Bounds on the magnetization of the extended Hubbard model of poly(butadiynylene vinylidene)

An infinite chain of C6H2 units is modelled by one π orbital on each of the sites A, B, C, D, E, F (carbon). Each cell's bonds, with the far end's cell offset in brackets, are of four types:
  α: A–B, C–D, with t = 3
  β: E–F, with t = 2.6
  γ: B–C, with t = 2.2
  δ: D–E, E–A(1), with t = 2.2
Coordination numbers are 2 for A, B, C and D, 3 for E, and 1 for F.

  H = Σ_bonds [−t T_ij + V q_i q_j] + Σ_sites (U/2) q_i²,

with T_ij = Σ_σ (c†_iσ c_jσ + h.c.) and q_i = n_i − 1. Here V = 2 and U = 6. Energies are in eV. There is n = 1 electron per site. Let m be twice the total Sᶻ per site, and e(m) the lowest energy per site at that m. How large can m be in a ground state, with and without a field term −b m?

Bounds are rounded outwards (lower ones down, upper ones up), the lines' intercepts down and trial values Φ up; a tiny safety margin can shift even round values. Percentages come from the printed numbers, and the percentage of saturation is rounded up.

Lower bounds come from Anderson's argument. In a symmetry-averaged state equivalent terms have equal means, so one cell of H − 2bSᶻ has the same mean as any cluster operator h with the same total coefficient for each type of term. That mean is at least the lowest level of h over all particle numbers, or the sum of these if several clusters share h. The equivalent sites are A ~ D and B ~ C. The coefficients are optimized on the sites B0 C0 D0 E0 (I) and D0 E0 F0 A1 (II), and then on B0 C0 D0 E0 F0 A1 B1, there with T_ij and S_i·S_j allowed on further pairs (S_i the spin at i), in 5 s a point. Sites are named by position, so B1 is site B of cell 1. Upper bounds are from matrix-product states of bond dimension up to 56. The gap between the two is given relative to the energy 2.385 that the lowest trial state gains over uncorrelated sites, filled at random so as to minimize just the on-site terms. These have energy 0.

At m = 1/6, with sites numbered from 1 as listed, the coefficients on four sites, at b = 1.25, round to
  h on I = −6 T_23 − 2.2 T_12 − 2.22 T_34 + 5.58 q_3² + 0.74 q_1² + 5.26 q_2² − 0.08 q_4² + 4 q_2 q_3 + 2 q_1 q_2 + 1.2 q_3 q_4 − 5.13 Sᶻ_3 − 0.97 Sᶻ_1 − 4.03 Sᶻ_2 − 1.02 Sᶻ_4.
  h on II = −2.6 T_23 − 2.18(T_12 + T_24)/2 + 0.42(q_1² + q_4²)/2 + 3.08 q_2² + 3 q_3² + 2 q_2 q_3 + 2.8(q_1 q_2 + q_2 q_4)/2 + 0.13(Sᶻ_1 + Sᶻ_4)/2 − 1.48 Sᶻ_2 − 2.5 Sᶻ_3.
With 0, 1, 2, … electrons the lowest levels are about 18.70, −0.90, −9.49, −11.51, −11.611, −11.51, −9.49, −0.90, 18.70 on I; 11.30, 0.82, −4.11, −4.808, −4.810, −4.808, −4.11, 0.82, 11.30 on II. The proved minima give e ≥ [−11.6110 − 4.8101 + 1.25]/6 ≥ −2.529.

At m = 5/6, the coefficients on four sites, at b = 3.81, round to
  h on I = −6 T_23 − 2.2 T_12 − 3.55 T_34 + 5.88 q_3² − 0.04 q_1² + 6.04 q_2² + 0.78 q_4² + 4 q_2 q_3 + 2 q_1 q_2 + 1.07 q_3 q_4 − 13.92 Sᶻ_3 − 3.03 Sᶻ_1 − 12.21 Sᶻ_2 − 4.42 Sᶻ_4.
  h on II = −2.6 T_23 − 0.85(T_12 + T_24)/2 + 0.12(q_1² + q_4²)/2 + 2.22 q_2² + 3 q_3² + 2 q_2 q_3 + 2.93(q_1 q_2 + q_2 q_4)/2 − 1.32(Sᶻ_1 + Sᶻ_4)/2 − 3.2 Sᶻ_2 − 7.62 Sᶻ_3.
The levels are about 19.73, −4.72, −14.30, −16.11, −16.796, −16.11, −14.30, −4.72, 19.73 on I; 10.27, −1.13, −5.38, −6.051, −6.070, −6.051, −5.38, −1.13, 10.27 on II. The proved minima give e ≥ [−16.7961 − 6.0701 + 3.81 × 5]/6 ≥ −0.637. A separate certificate, not shown, has less rounded coefficients, and its own minima over all particle numbers give −0.636.

The table's other lower bounds, including all those on 7 sites, come from separate certificates that are not shown. Unless stated otherwise, what follows uses the better lower bound in each row. Full polarization is m = 1. Each certificate holds at every m, as a line of slope b below e(m).
m | lower bound, 4 sites | lower bound, 7 sites | upper bound | gap | the better bound's line
0 | −2.599 | −2.415 | −2.385 | 1.3% | −2.415
1/6 | −2.529 | −2.346 | −2.203 | 6.0% | −2.521 + 1.046m
1/3 | −2.238 | −2.088 | −1.965 | 5.2% | −2.748 + 1.978m
1/2 | −1.853 | −1.702 | −1.595 | 4.5% | −3.169 + 2.934m
2/3 | −1.271 | −1.172 | −1.120 | 2.2% | −3.339 + 3.25m
5/6 | −0.636 | −0.593 | −0.570 | 0.96% | −3.557 + 3.556m
The fully polarized state is a single product state, with e(1) = 0 exactly.

Without a field, no line may lie above a trial energy at the ground state's m. Here the state with m = 0 reaches −2.385, so m ≤ (−2.385 + 2.521)/1.046 ≤ 0.14. That is 14% of saturation at most. By convexity and spin reversal e(0) is the minimum, so full polarization costs at least 0.000 + 2.385 = 2.385 and at most 0.000 + 2.415 = 2.415 eV per site. To beat the state with m = 5/6, saturation needs b ≥ (0.000 + 0.570)/(1/6) ≥ 3.420.

In a field, m minimizes e − bm. A line a + sm and a trial value Φ of e − bm then require a + (s − b)m ≤ Φ.
  At b = 0.7 the state with m = 0 reaches −2.385, so m ≤ (−2.385 + 2.748)/(1.978 − 0.7) ≤ 0.29.
  At b = 1.4 the state with m = 1/6 reaches −2.436, so m ≥ (−2.436 + 2.415)/(0 − 1.4) ≥ 0.01 and m ≤ (−2.436 + 3.169)/(2.934 − 1.4) ≤ 0.48.
  At b = 2.1 the state with m = 1/3 reaches −2.665, so m ≥ (−2.665 + 2.521)/(1.046 − 2.1) ≥ 0.13 and m ≤ (−2.665 + 3.339)/(3.25 − 2.1) ≤ 0.59.
  At b = 2.8 the state with m = 1/2 reaches −2.995, so m ≥ (−2.995 + 2.748)/(1.978 − 2.8) ≥ 0.30 and m ≤ (−2.995 + 3.557)/(3.556 − 2.8) ≤ 0.75.

Convexity also brackets the field that holds a given m between chords:
  m = 1/6: b ≥ (−2.346 + 2.385)/(1/6) ≥ 0.23 and b ≤ (−1.595 + 2.346)/(1/3) ≤ 2.26
  m = 1/3: b ≥ (−2.088 + 2.385)/(1/3) ≥ 0.89 and b ≤ (−1.120 + 2.088)/(1/3) ≤ 2.91
  m = 1/2: b ≥ (−1.702 + 1.965)/(1/6) ≥ 1.57 and b ≤ (−0.570 + 1.702)/(1/3) ≤ 3.40
  m = 2/3: b ≥ (−1.172 + 1.595)/(1/6) ≥ 2.53 and b ≤ (0.000 + 1.172)/(1/3) ≤ 3.52
  m = 5/6: b ≥ (−0.593 + 1.120)/(1/6) ≥ 3.16 and b ≤ (0.000 + 0.593)/(1/6) ≤ 3.56